Fermions at fillings 1/4, 4/11 and 5/7 of the n = 2 Landau level, with dipolar repulsion

Spin-polarized fermions on the infinite plane are confined to the n = 2 Landau level, with ν particles per flux quantum. Lengths are in magnetic lengths. Parallel dipoles stand side by side in a frozen Gaussian transverse state with oscillator length 0.15. The net contact term is tuned to zero, and the rest falls as 1/r³. The pair potential is v(r) = (4/√π) ∫₀^∞ s² exp(−s²r²) ds/(1 + 0.045s²)^(3/2). The level's form factor is F = 1 − x + (1/8)x², with x = k². We bound ε, the least interaction energy per particle less the uniform mean field, in this projected model.

Bounds are rounded outwards: lower ones and their terms down, and upper ones (the trial states' energies) up. Gaps and percentages come from the printed numbers.

The guiding centres Rⱼ have a structure factor s = ⟨|Σⱼ exp(ik·Rⱼ)|²⟩/N ≥ 0, averaged over angles and without the mean density's peak. Write x = k² and [f] = ∫s f exp(−x/2) dx. A particle has on average aₘ = 2ν − 2(−1)ᵐ + [Lₘ] ≥ 0 partners of relative angular momentum m, with Laguerre's Lₘ(x). The statistics make aₘ = 0 for even m. Pairs of holes can't be negative in number either, so aₘ ≥ 8 − 4/ν for odd m. With U = (1 − x + (1/8)x²)² v̂/(4π), ε = ε₀ + [U]/2, where ε₀ = −½∫U exp(−x/2) dx = −1.67647, rounded down. Since s ≥ 0, any W ≤ U has [W] ≤ [U]. A certificate is a W whose moment the constraints bound from below. Interval arithmetic proves each inequality for all x > 0.

Those are the pair constraints. For three-fermion operators O, ⟨O†O + OO†⟩ ≥ 0 gives matrix conditions on the same unknowns. T2 is for a pair with odd m and a hole with angular momentum j about it, up to some m + j. Its diagonal is aₘ/4 + [ψ] ≥ 1, where ψ = 2(i!/(i + l)!) xˡ Lᵢ⁽ˡ⁾(x)² exp(−x/2), i = min(m, j) and l = |m − j|. T1 is for three particles, up to some total angular momentum, and starts with 3a₁ + a₃ ≥ 16 − 16/(3ν).

ν = 1/4. Use T2 for m = 3 and j = 2, with ψ = (2/3)x(3 − 3x + (1/2)x²)² exp(−x/2). The optimum with pair constraints alone violates it, with a₃/4 + [ψ] = 0.932.
W = 0.675L₀ + 0.398L₂ + 0.0925L₃ + 0.598L₄ + 0.06L₅ + 0.046ψ = 1.8235 − 3.7655x + 4.8635x²/2 − 3.0845x³/6 + 0.898x⁴/24 − 0.06x⁵/120 + 0.046ψ ≤ U

x | 0.5 | 1 | 1.6 | 2.9 | 4 | 6.1 | 10 | 15
U | 0.659 | 0.035 | 0.166 | 1.410 | 1.860 | 0.346 | 18.81 | 274
W | 0.518 | 0.017 | 0.164 | 1.407 | 1.851 | 0.333 | 18.52 | 273

So [W] = 3.083 − 3.647ν + 0.081a₃ + 0.06a₅ + 0.046(a₃/4 + [ψ] − 1), and ε ≥ −1.67647 + 1.08562 = −0.59085.

ν = 4/11. Use T2 for m = 1 and j = 1, with ψ = 2(1 − x)² exp(−x/2). The optimum with pair constraints alone violates it, with a₁/4 + [ψ] = 0.887.
W = 0.535L₀ + 0.0585L₁ + 0.352L₂ + 0.545L₄ + 0.041L₅ + 0.234ψ = 1.5315 − 3.1475x + 4.032x²/2 − 2.59x³/6 + 0.75x⁴/24 − 0.041x⁵/120 + 0.234ψ ≤ U

x | 0.5 | 1 | 1.6 | 4 | 7.1 | 10 | 16.3
U | 0.659 | 0.035 | 0.166 | 1.860 | 0.067 | 18.81 | 429
W | 0.501 | −0.001 | 0.165 | 1.791 | 0.060 | 18.58 | 429

So [W] = 2.899 − 3.063ν + 0.041a₅ + 0.234(a₁/4 + [ψ] − 1), and ε ≥ −1.6765 + 0.8925 = −0.7840.

ν = 5/7. Use T2 for m = 3 and j = 2, with ψ = (2/3)x(3 − 3x + (1/2)x²)² exp(−x/2). The optimum with pair constraints alone violates it, with a₃/4 + [ψ] = 0.959.
W = 0.675L₀ + 0.397L₂ + 0.09225L₃ + 0.598L₄ + 0.059L₅ + 0.049ψ = 1.82125 − 3.75775x + 4.85175x²/2 − 3.07425x³/6 + 0.893x⁴/24 − 0.059x⁵/120 + 0.049ψ ≤ U

x | 0.5 | 1 | 1.6 | 2.8 | 4 | 6.3 | 10 | 15
U | 0.659 | 0.035 | 0.166 | 1.323 | 1.860 | 0.196 | 18.81 | 274
W | 0.521 | 0.019 | 0.165 | 1.323 | 1.852 | 0.184 | 18.54 | 274

So [W] ≥ 0.81831 + 0.08(a₃ − 12/5) + 0.059(a₅ − 12/5) + 0.049(a₃/4 + [ψ] − 1), and ε ≥ −1.67647 + 0.40915 = −1.26732.

Upper bounds come from Hartree–Fock states. Uniform occupation gives νε₀, and each density wave adds its direct energy less its exchange. Two crystals that converged poorly are left out.

State | ν = 1/4 | ν = 4/11 | ν = 5/7
uniform occupation | −0.4191 | −0.609 | −1.1974
stripes | −0.5088 (period 5.9) | −0.703 (period 6.2) | −1.2342 (period 6)
triangular Wigner crystal | −0.4859 | – | −1.2152 (of holes)
triangular crystal of 2-particle bubbles | −0.5373 | −0.703 | −1.2445 (of holes)
triangular crystal of 3-particle bubbles | −0.4924 | −0.710 | −1.2337 (of holes)
triangular crystal of 4-particle bubbles | – | −0.681 | −1.2127 (of holes)

Optimized lower bounds follow, first from the pair constraints up to a given m, and last with one group of them left out.

Constraints | ν = 1/4 | ν = 4/11 | ν = 5/7 | Time
s ≥ 0 alone | −1.6765 | −1.677 | −1.6765 | –
m ≤ 1 | −1.6765 | −1.677 | −1.6765 | 0.08 s
m ≤ 3 | −1.6765 | −1.677 | −1.6765 | 0.06 s
m ≤ 5 | −0.5942 | −0.797 | −1.2694 | 0.06 s
m ≤ 7 | −0.5803 | −0.793 | −1.2650 | 0.05 s
m ≤ 11 | −0.5786 | −0.791 | −1.2642 | 0.06 s
m ≤ 15 | −0.5778 | −0.791 | −1.2639 | 0.09 s
m ≤ 19 | −0.5775 | −0.791 | −1.2639 | 0.1 s
pairs and T1 to 15 | −0.5775 | −0.785 | −1.2639 | 0.2 s
pairs and T2 to 4 | −0.5775 | −0.781 | −1.2639 | 0.1 s
pairs and T2 to 10 | −0.5752 | −0.767 | −1.2624 | 0.4 s
pairs and T1 to 15 and T2 to 16 | −0.5722 | −0.758 | −1.2610 | 0.8 s
m ≤ 19 without the statistics' zeros | −0.5799 | −0.792 | −1.2649 | –
m ≤ 19 without aₘ ≥ 0 | −0.6728 | −0.825 | −1.2639 | –
m ≤ 19 without hole pairs | – | – | −1.2942 | –

With gaps relative to the best trial state's gain over uniform occupation:
At ν = 1/4, −0.5722 ≤ ε ≤ −0.5373 (30%); T1 and T2 close 13% of the gap that pairs leave.
At ν = 4/11, −0.758 ≤ ε ≤ −0.710 (48%); T1 and T2 close 41% of the gap that pairs leave.
At ν = 5/7, −1.2610 ≤ ε ≤ −1.2445 (35%); T1 and T2 close 15% of the gap that pairs leave.

The first amplitudes at the relaxations' optima are uncertified, and 0 means under 0.0005.

m | 1 | 3 | 5 | 7
pseudopotential Vₘ | 0.129 | 0.166 | 0.115 | 0.0225
ν = 1/4: aₘ with pair constraints | 0.38 | 0 | 0 | 1.61
with T1 and T2 | 0.51 | 0 | 0 | 1.82
in the best trial state | 1.00 | 0.05 | 0.28 | 0.75
ν = 4/11: aₘ with pair constraints | 1.24 | 0 | 0 | 4.58
with T1 and T2 | 1.32 | 0.45 | 0.11 | 3.27
in the best trial state | 1.52 | 0.70 | 0.70 | 1.21
ν = 5/7: aₘ with pair constraints | 2.65 | 2.40 | 2.40 | 3.42
with T1 and T2 | 2.73 | 2.40 | 2.40 | 3.46
in the best trial state | 2.80 | 2.46 | 2.64 | 2.87